O(3) quantum rotors on the honeycomb lattice

Each site of the infinite honeycomb lattice has a unit vector n with 3 components, whose squared angular momentum L² has levels l(l + 1). A site has 3 neighbours.
H = ½ Σ L_i² − 2 Σ_⟨ij⟩ n_i·n_j.
Bound the ground-state energy per site, e.

Bounds are rounded outwards (lower ones down, upper ones up). Gaps come from the printed bounds.

Write the coupling as −3n·γn, where the matrix γ has 1/3 on bonds. Then −1 ≤ γ ≤ 1, and dropping L² gives e ≥ −3. Next give each bond the share |γ_ij| of its ends' kinetic energy. Its ground state is rotation invariant, and there it is |γ_ij| times the pendulum L² − 6 cos θ, with cos θ = n_i·n_j, which is tridiagonal on the zonal harmonics C_l, since cos θ C_l = ((l + 1)C_(l+1) + l C_(l−1))/(2l + 1). Its off-diagonal entries are negative, so putting any positive numbers in place of the C_l bounds it by the least ratio of a row's value to its C_l. Successive ratios C_l/C_(l−1) = 0.51, 0.285, 0.177, 0.136, 1, 1, … give at least −3.066. The shares add up to ½ per site, so e ≥ −1.533.

Completing a square gives L_i² ≥ div F_i − F_i² for any tangent field F_i. For a matrix B = b(γ), let F_i be the part of (Bn)_i tangent to the sphere, and s = n_i·(Bn)_i. Then L_i² ≥ 2(B_ii − s) + s² − (Bn)_i², and s² − 2s ≥ −1. What is left of H is a quadratic form in unit vectors, which its extreme eigenvalue bounds, so
e ≥ tr b − 1/2 − ½ max(b² + 6γ),
with the trace taken per site and the maximum over −1 ≤ γ ≤ 1. Closed walks give tr γ² = 3/3² = 1/3, tr γ⁴ = 15/3⁴ and tr γ⁶ = 93/3⁶, while tr γ = tr γ³ = tr γ⁵ = 0.
b = 2.04 − 1.47γ has tr b = 2.04 and b² + 6γ = 4.1616 + 0.0024γ + 2.1609γ² ≤ 6.325, so e ≥ −1.623.
b = 2.42 − 1.48γ − 0.61γ² has tr b ≈ 2.21667 and b² + 6γ = 5.8564 − 1.1632γ − 0.762γ² + 1.8056γ³ + 0.3721γ⁴ ≤ 6.109, so e ≥ −1.338.
b = 2.46 − 1.22γ − 0.61γ² − 0.4γ³ has tr b ≈ 2.25667 and b² + 6γ = 6.0516 − 0.0024γ − 1.5128γ² − 0.4796γ³ + 1.3481γ⁴ + 0.488γ⁵ + 0.16γ⁶ ≤ 6.053, so e ≥ −1.270.
The spherical model's b = √(6 − 6γ) has tr b ≥ 2.3131 by Gauss quadrature, so e ≥ −1.187, which is the spin-wave energy less 1/2.

From above, independent rotors with |ψ|² = exp(κ cos θ) have ⟨cos θ⟩ = m(κ) = coth κ − 1/κ and energy ¼κm − 3m². At κ = 4.3, m = 0.7678 and e ≤ −0.943. If |ψ|² is the distribution of the directions of correlated Gaussian vectors, the bound is only −0.719.

The table collects the lower bounds, by the degree of b. Gaps to −0.943 are relative to the best trial state's |e|, 0.943.
method | e ≥ | gap | seconds
single bonds | −1.533 | 63% | –
degree 1 | −1.623 | 72% | 0.006
degree 2 | −1.338 | 42% | 0.01
degree 3 | −1.270 | 35% | 0.009
degree 5 | −1.212 | 29% | 0.02
degree 8 | −1.196 | 27% | 0.05
square root | −1.187 | 26% | 0.06
So −1.187 ≤ e ≤ −0.943. Second-order perturbation theory gives −(3/2 × 4)/6 ≈ −1.000, which isn't excluded. Spin waves give −3 + 2.313 ≈ −0.69, above a trial state.

With N components, the coupling scaled as N(N − 1), and the better lower bound's gap relative to the size of the upper bound:
N | factor | e ≥ (bonds) | e ≥ (square root) | e ≤ | state | gap
2 | 1/3 | −0.536 | −0.458 | −0.352 | product | 30%
5 | 10/3 | −4.93 | −3.56 | −2.86 | product | 24%
9 | 12 | −17.33 | −11.95 | −10.21 | Gaussian | 17%
16 | 40 | −57.02 | −38.41 | −35.19 | Gaussian | 9.2%
32 | 496/3 | −233.70 | −155.11 | −148.49 | Gaussian | 4.5%